Heat-bath dynamics of the 5-state Potts chain

Each site of an infinite chain has one of the colours a, b, c, d, e. A configuration's weight has a factor 2 for each pair of equal neighbours and 4 for each a. At rate 1 each site is redrawn given all the others. Bound the generator's gap Δ in equilibrium.

All bounds are rounded outwards (lower ones down, upper ones up). The percentage width comes from the printed bounds, as does the percentage after “at least”, which is rounded down.

Minus the generator is H = Σhᵢ, with projectors hᵢ = 1 − (conditional average over site i). In each context, with a dot for that site, the odds of a:b:c:d:e are
16:1:1:1:1 in a·a
8:2:1:1:1 in a·b b·a
8:1:2:1:1 in a·c c·a
8:1:1:2:1 in a·d d·a
8:1:1:1:2 in a·e e·a
4:4:1:1:1 in b·b
4:2:2:1:1 in b·c c·b
4:2:1:2:1 in b·d d·b
4:2:1:1:2 in b·e e·b
4:1:4:1:1 in c·c
4:1:2:2:1 in c·d d·c
4:1:2:1:2 in c·e e·c
4:1:1:4:1 in d·d
4:1:1:2:2 in d·e e·d
4:1:1:1:4 in e·e

Path coupling gives Δ ≥ κ if a one-site difference between two copies always heals faster, by κ, than it spreads. The difference heals at rate 1, and spreads at the total variation by which it shifts a neighbour's law. When the site beyond is a, b, c, d, e, that is:
difference | either side | worst total
a/b | 12/65, 36/143, 14/65, 14/65, 14/65 | 72/143
a/c | 12/65, 14/65, 36/143, 14/65, 14/65 | 72/143
a/d | 12/65, 14/65, 14/65, 36/143, 14/65 | 72/143
a/e | 12/65, 14/65, 14/65, 14/65, 36/143 | 72/143
b/c | 1/13, 9/55, 9/55, 1/10, 1/10 | 18/55
b/d | 1/13, 9/55, 1/10, 9/55, 1/10 | 18/55
b/e | 1/13, 9/55, 1/10, 1/10, 9/55 | 18/55
c/d | 1/13, 1/10, 9/55, 9/55, 1/10 | 18/55
c/e | 1/13, 1/10, 9/55, 1/10, 9/55 | 18/55
d/e | 1/13, 1/10, 1/10, 9/55, 9/55 | 18/55
So κ = 1 − 72/143 = 71/143.

H² is H plus anticommutators, and only nearby ones can be negative. They obey {hᵢ,hⱼ} ≥ −c(hᵢ + hⱼ), with c the largest canonical correlation below 1 between the two sites, given the rest. The leading cases, one for each nonzero value:
context | joint weights | c²
a··a | [[128,8,8,8,8], [8,2,1,1,1], [8,1,2,1,1], [8,1,1,2,1], [8,1,1,1,2]] | (169x − 1)³(4225x − 144) = 0, x = 0.0341
a··b | [[64,16,8,8,8], [4,4,1,1,1], [4,2,2,1,1], [4,2,1,2,1], [4,2,1,1,2]] | 0.0420
b··b | [[32,8,4,4,4], [8,8,2,2,2], [4,2,2,1,1], [4,2,1,2,1], [4,2,1,1,2]] | (100x − 1)²(511225x² − 39121x + 576) = 0, x = 0.0566
b··c | [[32,4,8,4,4], [8,4,4,2,2], [4,1,4,1,1], [4,1,2,2,1], [4,1,2,1,2]] | 0.0507
So c ≤ 0.238: H² ≥ (1 − 2c)H gives Δ ≥ 0.524.

The transfer matrix on a, b, c, d, e is [[8,1,1,1,1], [4,2,1,1,1], [4,1,2,1,1], [4,1,1,2,1], [4,1,1,1,2]]. From (x − 1)³(x² − 13x + 24) = 0 its top eigenvalue is (13 + √73)/2, with left vector (1, 0.1733, 0.1733, 0.1733, 0.1733) and right (1, 0.6930, 0.6930, 0.6930, 0.6930). Unrounded, these give P(a) = 0.676, P(b) = 0.081, P(c) = 0.081, P(d) = 0.081, P(e) = 0.081.

Upper bounds. A test function Σₓe^(ikx)uₓ gives Δ ≤ f/S, its Dirichlet form over its variance, per site. Below, [w] is 1 where the string w occurs and 0 elsewhere. S is the Fourier sum of the covariances at all distances, and both come from unrounded values. The best few distinct bounds from each length of string, with k the best multiple of π/2 or π/3 for each u:
u | mean | covariance at distance 0, 1, … | k | S | f | Δ ≤
[a] | 0.676 | 0.219, 0.0453, 0.00938 | 0 | 0.3335 | 0.2011 | 0.603
[b] | 0.0811 | 0.0745, 0.00848, 0.00111 | 0 | 0.0941 | 0.0723 | 0.769
[a] − [b] | 0.594 | 0.403, 0.0765, 0.0152 | 0 | 0.594 | 0.374 | 0.630
[b] − [c] | 0 | 0.162, 0.0151, 0.00140 | 0 | 0.195 | 0.159 | 0.816
[aa] | 0.502 | 0.250, 0.121, 0.0250 | 0 | 0.5548 | 0.3974 | 0.717
[bb] | 0.0151 | 0.0148, 0.00257, 0.000292 | 0 | 0.0206 | 0.0275 | 1.34
Optimizing u on 2, 3, 4 sites (20, 100, 500 parameters, 1 s) gives Δ ≤ 0.603, 0.603, 0.603 at k = 0.

Lower bounds. Let εₘ be the least nonzero level of m consecutive terms with the worst fixed boundary. Terms more than 1 apart commute, so their products are ≥ 0, and ‖h‖ ≤ 1. Squaring the block and adding its translates, as Knabe did, then gives Δ ≥ (mεₘ − 1)/(m − 1). Gosset and Mozgunov's weights j(m + 1 − j) on the terms give (25/18)(ε₃ − 3/10) at m = 3. A semidefinite program also finds a γ for which H² − γH splits into positive m-term pieces and positive distant products, so Δ ≥ γ.
m | largest matrix | εₘ ≥ | that boundary | Knabe | Gosset–Mozgunov | unknowns in the program | γ | seconds
2 | 25 | 0.7620 | b…b | 0.524 | 0.524 | 250 | 0.592 | 0.3
3 | 125 | 0.6932 | b…b | 0.5398 | 0.546 | – | not run | 0.2

So 0.592 ≤ Δ ≤ 0.603, a width of 1.8% of the upper bound. The level ε₃ exceeds Δ by at least 14%.